A particle in a convex heptagon

The vertices are A(2, 0), B(9, 4), C(9, 7), D(7, 9), E(3, 9), F(0, 8) and G(0, 1). Bound the lowest eigenvalue λ of the continuum −∇² with hard walls.

Bounds are rounded outwards (lower ones down, upper ones up), and mean energies are rounded up. Gaps and errors come from the printed bounds.

Each side has a linear function d that vanishes on it, and a point's distance from it is d/|∇d|.

side | function | length | value at (4, 5) | length/distance
AB | d₁ = 7y + 8 − 4x | √65 | 27 | 65/27
BC | d₂ = 9 − x | 3 | 5 | 3/5
CD | d₃ = 16 − x − y | 2√2 | 7 | 4/7
DE | d₄ = 9 − y | 4 | 4 | 1
EF | d₅ = x + 24 − 3y | √10 | 13 | 10/13
FG | d₆ = x | 7 | 4 | 7/4
GA | d₇ = x + 2y − 2 | √5 | 12 | 5/12

The area is S = 62.5, the perimeter P = 30.289, and the last column adds up to Q = 7.5147. As d₁ + 7d₄ + 4d₆ = 71, the inradius is R ≤ 71/(√65 + 7 + 4) ≤ 3.725. With j = 2.4048255… the first zero of J₀, the classical inequalities for convex regions give:

name | inequality | bound
Hersch | λ ≥ (π/2R)² | 0.1778
Makai | λ ≥ (πP/4S)² | 0.1448
Faber–Krahn | λ ≥ πj²/S | 0.2906
Pólya–Szegő | λ ≤ j²Q/2S | 0.3477
Pólya | λ ≤ (πP/2S)² | 0.5795

Next, |∇ψ|² = (1/10)(∂xψ − 3∂yψ)² + (1/10)(3∂xψ + ∂yψ)². The longest chords in these directions are (64/25)×(1, −3) (between F and (64/25, 8/25)) and 3×(3, 1) (between G and B). On a chord t×v, the squared derivative along v costs at least π²/t², so λ ≥ π²(125/8192 + 1/90) ≥ 0.2602.

Barta's bound is the infimum of −∇²φ/φ for a positive φ. With φ = d₁^0.8 d₂^0.5 d₃^0.5 d₄^0.5 d₅^0.5 d₆^0.8 d₇^0.4 that ratio is

10.4/d₁² + 0.25/d₂² + 0.5/d₃² + 0.25/d₄² + 2.5/d₅² + 0.16/d₆² + 1.2/d₇² − 3.2/(d₁d₂) + 2.4/(d₁d₃) + 5.6/(d₁d₄) + 20/(d₁d₅) + 5.12/(d₁d₆) − 6.4/(d₁d₇) − 0.5/(d₂d₃) + 0.5/(d₂d₅) + 0.8/(d₂d₆) + 0.4/(d₂d₇) − 0.5/(d₃d₄) − 1/(d₃d₅) + 0.8/(d₃d₆) + 1.2/(d₃d₇) − 1.5/(d₄d₅) + 0.8/(d₄d₇) − 0.8/(d₅d₆) + 2/(d₅d₇) − 0.64/(d₆d₇).

Exact Bernstein coefficients on 13 triangles show it to be at least 0.225. At (4.2, 6.2), where d = (34.6, 4.8, 5.6, 2.8, 9.6, 4.2, 14.6), it is 0.2265. This bound is below Faber–Krahn's.

Crouzeix–Raviart elements prove λ₂ ≥ 0.683, so Temple's bound is mean − variance/(0.683 − mean). The trial states are d₁d₂d₃d₄d₅d₆d₇ times a polynomial. The mean energy and variance below belong to the polynomial that is best for Temple, and Rayleigh's upper bound has its own.

degree | terms | mean | variance | Temple | Rayleigh | gap/Rayleigh | time
0 | 1 | 0.3791 | 0.0385 | 0.2524 | 0.3791 | 33% | 8 ms
1 | 3 | 0.37132 | 0.036444 | 0.2543 | 0.3491 | 27% | 10 ms
2 | 6 | 0.3789 | 0.03705 | 0.2570 | 0.3331 | 23% | 10 ms
4 | 15 | 0.3873 | 0.03445 | 0.2707 | 0.3237 | 16% | 20 ms
6 | 28 | 0.3878 | 0.03203 | 0.2792 | 0.3209 | 13% | 30 ms
8 | 45 | 0.3865 | 0.02992 | 0.2855 | 0.31998 | 11% | 50 ms

Lehmann–Goerisch with 851 quintic finite-element functions gives 0.3193340 ≤ λ ≤ 0.3193345. Measured from the latter, Temple's error at degree 8 is about 52 times Rayleigh's. At E, with 161.6°, ψ grows as r^1.11, but these polynomials as r².